An angle-dependent inverse-square term in three dimensions

(a) In polar coordinates in three dimensions, let K = −∇² + 16r² + V(θ)/r² with V = −4 cos θ + cos²θ (ħ²/2m = 1). Decide whether K is bounded below, and if so enclose its lowest energy E₀.
(b) As in (a), with V = −4 cos θ + 10 cos²θ.
(c) As in (a), with V = −4 cos θ + 16 cos²θ.

Bounds are rounded outwards (lower ones down, upper ones up). Gaps and percentages come from the rounded numbers as printed.

(a) Let Λ be the lowest level of the angular operator H = L² + V. The radial problem has Λ/r², so by Hardy's inequality K is bounded below if Λ > −1/4, and not if Λ < −1/4. The ground state of H has no node, so work among functions of θ alone. The angular Laplacian is Δψ = ψ″ + ψ′ cot θ, with weight sin θ. With c = cos θ ∈ [−1, 1], V = c² − 4c.

For real W(θ), integrating ‖ψ′ + Wψ‖² by parts gives H = A†A + U, with A = d/dθ + W and U = V + div W − W², where div W = W′ + W cot θ. As A†A ≥ 0, Λ ≥ inf U, and a number lies under U if the difference can be written with no negative term. With W = (bc + a) sin θ, U = b²c⁴ + 2abc³ + (a² − b² + 3b + 1)c² + (−2ab + 2a − 4)c − a² − b, and inf U is largest near a = 1.25 and b = −0.377. For W = (5/4 − 3c/8) sin θ,
  div W = −9c²/8 + 5c/2 + 3/8 and W² = −9c⁴/64 + 15c³/16 − 91c²/64 − 15c/16 + 25/16
  U = 9c⁴/64 − 15c³/16 + 83c²/64 − 9c/16 − 19/16
  U + 81/64 = (c − 1/3)²(1 − c)(45/64 − 9c/64) + c²/64 ≥ 0
so Λ ≥ −81/64 > −1.2657.

Take ψ = 1 + 7c/5 + 3c²/5, so that ψ′ = (−6c/5 − 7/5) sin θ. Averaging over the normalized measure, ⟨cⁿ⁺²⟩/⟨cⁿ⟩ = (n + 1)/(n + 3) and odd moments vanish, so ⟨c²⟩ = 1/3, ⟨c⁴⟩ = 1/5 and ⟨c⁶⟩ = 1/7. Then
  norm = ⟨9c⁴/25 + 42c³/25 + 79c²/25 + 14c/5 + 1⟩ = 9/125 + 79/75 + 1 = 797/375
  kinetic = ⟨−36c⁴/25 − 84c³/25 − 13c²/25 + 84c/25 + 49/25⟩ = −36/125 − 13/75 + 49/25 = 562/375
  potential = ⟨9c⁶/25 + 6c⁵/25 − 89c⁴/25 − 246c³/25 − 51c²/5 − 4c⟩ = 9/175 − 89/125 − 17/5 = −3553/875
and Λ ≤ (562/375 − 3553/875)/(797/375) = −6725/5579 < −1.2054.

So −1.2657 ≤ Λ ≤ −1.2054, a gap of 6.3% of Λ's distance from the Hardy limit (0.957). Numerically (uncertified) Λ ≈ −1.20669. On the same scale the lower bound misses it by 6.2%, and the upper by 0.13%. As Λ < −1/4, K is unbounded below: shrinking a state sends its energy to −∞.

(b) With c = cos θ ∈ [−1, 1], V = 10c² − 4c.

With W = (bc + a) sin θ, U = b²c⁴ + 2abc³ + (a² − b² + 3b + 10)c² + (−2ab + 2a − 4)c − a² − b, and inf U is largest near a = 0.690 and b = −2.15. For W = (7/10 − 11c/5) sin θ,
  div W = −33c²/5 + 7c/5 + 11/5 and W² = −121c⁴/25 + 77c³/25 + 87c²/20 − 77c/25 + 49/100
  U = 121c⁴/25 − 77c³/25 − 19c²/20 + 12c/25 + 171/100
  U − 19/12 = (121/25)(c² − 7c/22 − 3/20)² + (3/250)(c + 3/4)² + 661/60000 ≥ 0
so Λ ≥ 19/12 > 1.58.

Take ψ = 1 + c/2 − c²/2, so that ψ′ = (c − 1/2) sin θ. Averaging over the normalized measure, ⟨cⁿ⁺²⟩/⟨cⁿ⟩ = (n + 1)/(n + 3) and odd moments vanish, so ⟨c²⟩ = 1/3, ⟨c⁴⟩ = 1/5 and ⟨c⁶⟩ = 1/7. Then
  norm = ⟨c⁴/4 − c³/2 − 3c²/4 + c + 1⟩ = 1/20 − 1/4 + 1 = 4/5
  kinetic = ⟨−c⁴ + c³ + 3c²/4 − c + 1/4⟩ = −1/5 + 1/4 + 1/4 = 3/10
  potential = ⟨5c⁶/2 − 6c⁵ − 11c⁴/2 + 13c³ + 6c² − 4c⟩ = 5/14 − 11/10 + 2 = 44/35
and Λ ≤ (3/10 + 44/35)/(4/5) = 109/56 < 1.95.

So K is bounded below. Its Friedrichs extension has E₀ = 8(1 + √(Λ + 1/4)), which increases with Λ: E₀ ≥ 8(1 + √(11/6)) = 8 + 4√66/3 > 18.83 and E₀ ≤ 8(1 + √(123/56)) = 8 + 2√1722/7 < 19.86.

So 18.83 ≤ E₀ ≤ 19.86, a gap of 5.3% of E₀ itself. Numerically (uncertified) E₀ ≈ 19.422. On the same scale the lower bound misses it by 3.0%, and the upper by 2.3%.

(c) With c = cos θ ∈ [−1, 1], V = 16c² − 4c.

With W = (bc + a) sin θ, U = b²c⁴ + 2abc³ + (a² − b² + 3b + 16)c² + (−2ab + 2a − 4)c − a² − b, and inf U is largest near a = 0.546 and b = −3.00. For W = (9/16 − 3c) sin θ,
  div W = −9c² + 9c/8 + 3 and W² = −9c⁴ + 27c³/8 + 2223c²/256 − 27c/8 + 81/256
  U = 9c⁴ − 27c³/8 − 431c²/256 + c/2 + 687/256
  U − 5/2 = 9c⁴ − 27c³/8 − 431c²/256 + c/2 + 47/256 = 9(c² − 3c/16 − 1/8)² + (1/4)(c + 5/32)² + 151/4096 ≥ 0
so Λ ≥ 5/2 = 2.5.

Take ψ = 1 + c/4 − c², so that ψ′ = (2c − 1/4) sin θ. Averaging over the normalized measure, ⟨cⁿ⁺²⟩/⟨cⁿ⟩ = (n + 1)/(n + 3) and odd moments vanish, so ⟨c²⟩ = 1/3, ⟨c⁴⟩ = 1/5 and ⟨c⁶⟩ = 1/7. Then
  norm = ⟨c⁴ − c³/2 − 31c²/16 + c/2 + 1⟩ = 1/5 − 31/48 + 1 = 133/240
  kinetic = ⟨−4c⁴ + c³ + 63c²/16 − c + 1/16⟩ = −4/5 + 21/16 + 1/16 = 23/40
  potential = ⟨16c⁶ − 12c⁵ − 29c⁴ + 63c³/4 + 14c² − 4c⟩ = 16/7 − 29/5 + 14/3 = 121/105
and Λ ≤ (23/40 + 121/105)/(133/240) = 2902/931 < 3.12.

So K is bounded below. Its Friedrichs extension has E₀ = 8(1 + √(Λ + 1/4)), which increases with Λ: E₀ ≥ 8(1 + √(11/4)) = 8 + 4√11 > 21.26 and E₀ ≤ 8(1 + √(12539/3724)) = 8 + 4√238241/133 < 22.68.

So 21.26 ≤ E₀ ≤ 22.68, a gap of 6.4% of E₀ itself. Numerically (uncertified) E₀ ≈ 22.117. On the same scale the lower bound misses it by 3.9%, and the upper by 2.5%.